Moment hierarchy for a compass-type model on the triangle-decorated tungsten carbide net, K = (−1, −1)

Spins 1/2 with Pauli matrices σ = (X, Y, Z) sit on the infinite tungsten carbide net with an extra site joined to both ends of every bond. Its 3D cell has eight sites (A1, A2, B1 to B6), and A2(−1,0,0) is A2 shifted by (−1,0,0) cells. Each cell's 18 bonds form two symmetry classes:
class 1, K₁ = −1: x-bonds A1–A2, A1–A2(−1,0,0), A1–A2(0,1,0), A1–A2(0,0,1), A1–A2(−1,0,1), A1–A2(0,1,1) (original bonds, making a connected net)
class 2, K₂ = −1: y-bonds A1–B1, A1–B2, A1–B3(−1,0,1), A1–B4(0,1,1), A1–B5(−1,0,0), A1–B6(0,1,0); z-bonds A2–B1, A2–B2(0,0,−1), A2–B3, A2–B4, A2–B5, A2–B6 (making a connected net)
H = Σ K σᵞᵢσᵞⱼ counts each bond once. Here γ is the bond's own axis. Bound the ground-state energy per site, e.

Bounds and proved ranges are rounded outwards (lower ends down, upper ends up), and a tiny safety margin can shift even round values. Gaps and percentages come from the printed numbers.

Let k₁, k₂ be the means of ⟨σᵞσᵞ⟩ over each class. Then e = −0.75 k₁ − 1.5 k₂. A symmetry that permutes the bonds' axes permutes X, Y and Z with them, by a rotation that includes time reversal if the permutation is odd. Squares give a first bound. Products are symmetrized, so that anticommuting strings cancel, and a string outside H is bounded by ±1.
Call A1 site 0 and A2, A2(−1,0,0), A2(0,1,0), A2(0,0,1), A2(−1,0,1), A2(0,1,1), B1, B2, B5(−1,0,0), B6(0,1,0), B3(−1,0,1), B4(0,1,1) sites 1 to 12, with T₁ = X₀X₁+X₀X₂+X₀X₃+X₀X₄+X₀X₅+X₀X₆ and T₂ = Y₀Y₇+Y₀Y₈+Y₀Y₉+Y₀Y₁₀+Y₀Y₁₁+Y₀Y₁₂. For V = −8.5 + T₁ + T₂,
  0 ≤ V² = 72.25 − 17T₁ − 17T₂ + T₁² + 2T₁T₂ + T₂².
On average T₁ = 6k₁, T₂ = 6k₂, T₁² ≤ 36, T₁T₂ = 0 and T₂² ≤ 36, so −102k₁ − 102k₂ ≥ −144.25.
Call B1 site 0 and A1, A2 sites 1 to 2, with T₁ = Y₀Y₁+Z₀Z₂. For V = −1.4 + T₁,
  0 ≤ V² = 1.96 − 2.8 T₁ + T₁².
On average T₁ = 2k₂ and T₁² = 2, so −5.6 k₂ ≥ −3.96.
Multiplying by 0.007353 and 0.1339 and adding gives e ≥ −1.59092 + R, with the remainder R = 0.000006 k₁ − 0.00016 k₂ (rounded away from zero). Since k₁ ≥ −1 and k₂ ≤ 1, R ≥ −0.00017. So e ≥ −1.5911.

Any state bounds e from above. These repeat a unit along the given cell vectors, perhaps with commuting or disjoint gates on top, so that interval arithmetic can evaluate them on the infinite lattice.
optimized unit | repeated by | e ≤
eight unentangled spins | (1,0,0) (0,1,0) (0,0,1) | −1.125 + 10⁻⁶
eight spins with 18 commuting gates exp(−iθSᶻSᶻ), one a bond, in local axes | (1,0,0) (0,1,0) (0,0,1) | −1.1619
one 16-site cluster | (1,2,0) (1,0,0) (0,0,1) | −1.1603
one 16-site cluster joined by three 4-site gates | (1,2,0) (1,0,0) (0,0,1) | −1.1748

The matrix ⟨P†Q⟩ over any list of operators is positive semidefinite in every state. A ground state averaged over symmetries keeps its energy, so entries can be equated under translations and 24 point operations, and many vanish or coincide by spin symmetries and time reversal. Optimizing over the remaining entries, or moments, is a semidefinite program, whose dual certificate is verified in interval arithmetic. Lists are centred on A1 and B1, with 1 included, and reach is the sum of an operator's sites' distances from the centre, in bonds. For example, with A1, A2, B1, A2(−1,0,0) as sites 0 to 3, the matrix's real part includes
P \ Q | X₀ | X₁ | X₃ | iZ₀Y₂
X₀ | 1 | k₁ | k₁ | k₂
X₁ | k₁ | 1 | ⟨X₁X₃⟩ | 0
X₃ | k₁ | ⟨X₁X₃⟩ | 1 | 0
iZ₀Y₂ | k₂ | 0 | 0 | 1

rung | operators added (how many at each centre) | moments | e ≥ | relative gap to −1.1748 | uncertified k₁, k₂ | seconds
1 | X, Y, Z to reach 1 (39+9); H's own bond strings to reach 1 (12+2) | 8 | −1.5910 | 35% | 0.71, 0.71 | <0.1
2 | X, Y, Z to reach 3 (585+297); H's own bond strings to reach 4 (108+37) | 274 | −1.2991 | 11% | 0.58, 0.58 | 0.2
3 | other Pauli strings on bonds to reach 4 (864+296) | 411 | −1.2991 | 11% | 0.58, 0.58 | 0.3
4 | products of spins two steps apart to reach 2 (990+180) | 917 | −1.2514 | 6.5% | 0.42, 0.62 | 1
5 | three-spin products to reach 2 (1782+27) | 1131 | −1.2199 | 3.8% | 0.48, 0.57 | 4
6 | other Pauli strings on bonds to reach 6 (3024+1512); products of spins two steps apart to reach 4 (6120+1872); three-spin products to reach 3 (3402+567) | 4102 | −1.2089 | 2.9% | 0.48, 0.57 | 47
Three-spin products live on connected triples.

Starting from rung 5's −1.2199, each group of operators is either dropped or extended by one shell, and the extensions' gains were used to choose rung 6:
operators | e ≥ if dropped | next reach (how many) | moments | e ≥ if extended
X, Y, Z | −1.2259 | not run | – | –
H's own bond strings | −1.2212 | 5 (288+129) | 2088 | −1.2193
other Pauli strings on bonds | −1.2354 | 5 (2304+1032) | 1284 | −1.2187
products of spins two steps apart | −1.2226 | 3 (1746+360) | 1582 | −1.2148
three-spin products | −1.2514 | 3 (3402+567) | 1264 | −1.2183
Dropping three-spin products costs most, 0.0315 or 70% of that rung's gap. Of the extensions that were run, that of products of spins two steps apart gains most, 0.0051 or 11% of that rung's gap. Adding products of spins two steps apart gained 0.0477 at first, but only 0.0027 of that is lost by dropping them now.

Rung 6 raises the −1.5911 worked out above to −1.2089, with a separate certificate that isn't printed. So −1.2089 ≤ e ≤ −1.1748, which is 0.0498 to 0.0839 below the unentangled state's −1.125. Minimizing and maximizing a mean under rung 5 and e ≤ −1.1748 bounds it too.
symmetry-averaged mean | rung 6, uncertified | best trial state | proved range
k₁ | 0.478 | 0.517 | 0.211 to 0.734
k₂ | 0.567 | 0.525 | 0.416 to 0.678

At other values of K₂, rung 5 and a state with commuting gates, its repeating unit and angles chosen afresh for each row, give these bounds, beside the rung's uncertified means:
K₂ | e ≥ | e ≤ | relative gap | k₁ | k₂
−1.75 | −1.9377 | −1.8809 | 3.0% | 0.23 | 0.67
−1.5 | −1.6880 | −1.6197 | 4.2% | 0.28 | 0.66
−1.25 | −1.4462 | −1.3744 | 5.2% | 0.36 | 0.63
−0.75 | −1.0229 | −0.9877 | 3.6% | 0.66 | 0.47
−0.5 | −0.8724 | −0.8576 | 1.7% | 0.84 | 0.33
0 | −0.7501 | −0.7499 | 0.027% | 1.00 | 0.00